A ring of 22 squares around 1/2 of a flux quantum

· · · A B C · ·
D E F G H I J ·
K ○ ○ ○ ○ ○ L ·
M N O P Q R S T
· U V · · · · ·

A flux f = 1/2 threads the hole ○, and the lettered unit squares are field-free, with Neumann walls. Bound the lowest eigenvalue λ₁ of the continuum magnetic Laplacian.

Bounds, including those on the difference between two levels, are rounded outwards (lower ones down, upper ones up). Gaps and that difference come from the printed bounds.

For an upper bound, let ψ have constant modulus, and let its phase change only across the strips from the hole to the outside: E, F, K, L, P, Q and R of length 1; AG, BH, CI, NU and OV of length 2. They add like resistors, to Σ1/length = 19/2, so λ₁ ≤ π²/(22×19/2) ≤ 0.0473.

From below, split ψ into its means on the squares and a remainder, which costs at least π². That gives 1/λ₁ ≤ 1/a + 1/π², where a is the lowest level of the squares' graph Laplacian, with the phase π on MN. Less 0.0271, that matrix has these Gaussian pivots:

square | neighbours | diagonal | pivot
A | B G | 1.9729 | 1.973
B | A C H | 2.9729 | 2.466
C | B I | 1.9729 | 1.567
D | E K | 1.9729 | 1.973
E | D F | 1.9729 | 1.466
F | E G | 1.9729 | 1.291
G | A F H | 2.9729 | 1.560
H | B G I | 2.9729 | 1.447
I | C H J | 2.9729 | 1.037
J | I L | 1.9729 | 1.009
K | D M | 1.9729 | 1.023
L | J S | 1.9729 | 0.936
M | K N | 1.9729 | 0.948
N | M O U | 2.9729 | 1.918
O | N P V | 2.9729 | 2.452
P | O Q | 1.9729 | 1.565
Q | P R | 1.9729 | 1.334
R | Q S | 1.9729 | 1.223
S | L R T | 2.9729 | 1.034
T | S | 0.9729 | 0.0056
U | N V | 1.9729 | 0.230
V | O U | 1.9729 | 0.023

All 22 are positive, so a > 0.0271 and λ₁ ≥ 0.0270. On Crouzeix–Raviart triangles of diameter h:

h | edges | Liu's bound | linear Ritz | gap/Ritz | time
1 | 151 | 0.0293 | 0.0349 | 16% | 20 ms
1/2 | 566 | 0.0307 | 0.0331 | 7.3% | 50 ms
1/4 | 2188 | 0.03142 | 0.03231 | 2.8% | 90 ms
1/8 | 8600 | 0.03167 | 0.03204 | 1.2% | 0.4 s

Given Liu's bound on a higher level, Lehmann–Goerisch with quartic elements encloses two.

f | graph bound | given | λ₁ | λ₂ | strips' bound
1/10 | 0.00117 | λ₃ ≥ 0.178 | 0.001406 to 0.001407 | 0.1027 to 0.1029 | π²/5225 ≤ 0.00189
1/5 | 0.00473 | λ₃ ≥ 0.201 | 0.005614 to 0.005615 | 0.08521 to 0.08523 | 4π²/5225 ≤ 0.00756
3/10 | 0.0105 | λ₃ ≥ 0.226 | 0.01257 to 0.01258 | 0.06686 to 0.06687 | 9π²/5225 ≤ 0.0171
2/5 | 0.0186 | λ₃ ≥ 0.247 | 0.02216 to 0.02217 | 0.05003 to 0.05004 | 16π²/5225 ≤ 0.0303
9/20 | 0.0233 | λ₃ ≥ 0.255 | 0.02772 to 0.02773 | 0.04263 to 0.04264 | 81π²/20900 ≤ 0.0383
1/2 | 0.0270 | λ₃ ≥ 0.257 | 0.03185 to 0.03186 | 0.03788 to 0.03789 | π²/209 ≤ 0.0473

At f = 1/2 they avoid crossing by 0.00602 to 0.00604, and the lower quartic state has these probabilities, in percent and uncertified:

   ·    ·    ·  8.6  8.9  9.0    ·    ·
 2.8  4.2  6.3  8.0  8.8  8.7  8.1    ·
 1.5    ○    ○    ○    ○    ○  6.8    ·
 0.5  0.1 <0.1  0.6  1.8  3.7  5.5  6.1
   · <0.1 <0.1    ·    ·    ·    ·    ·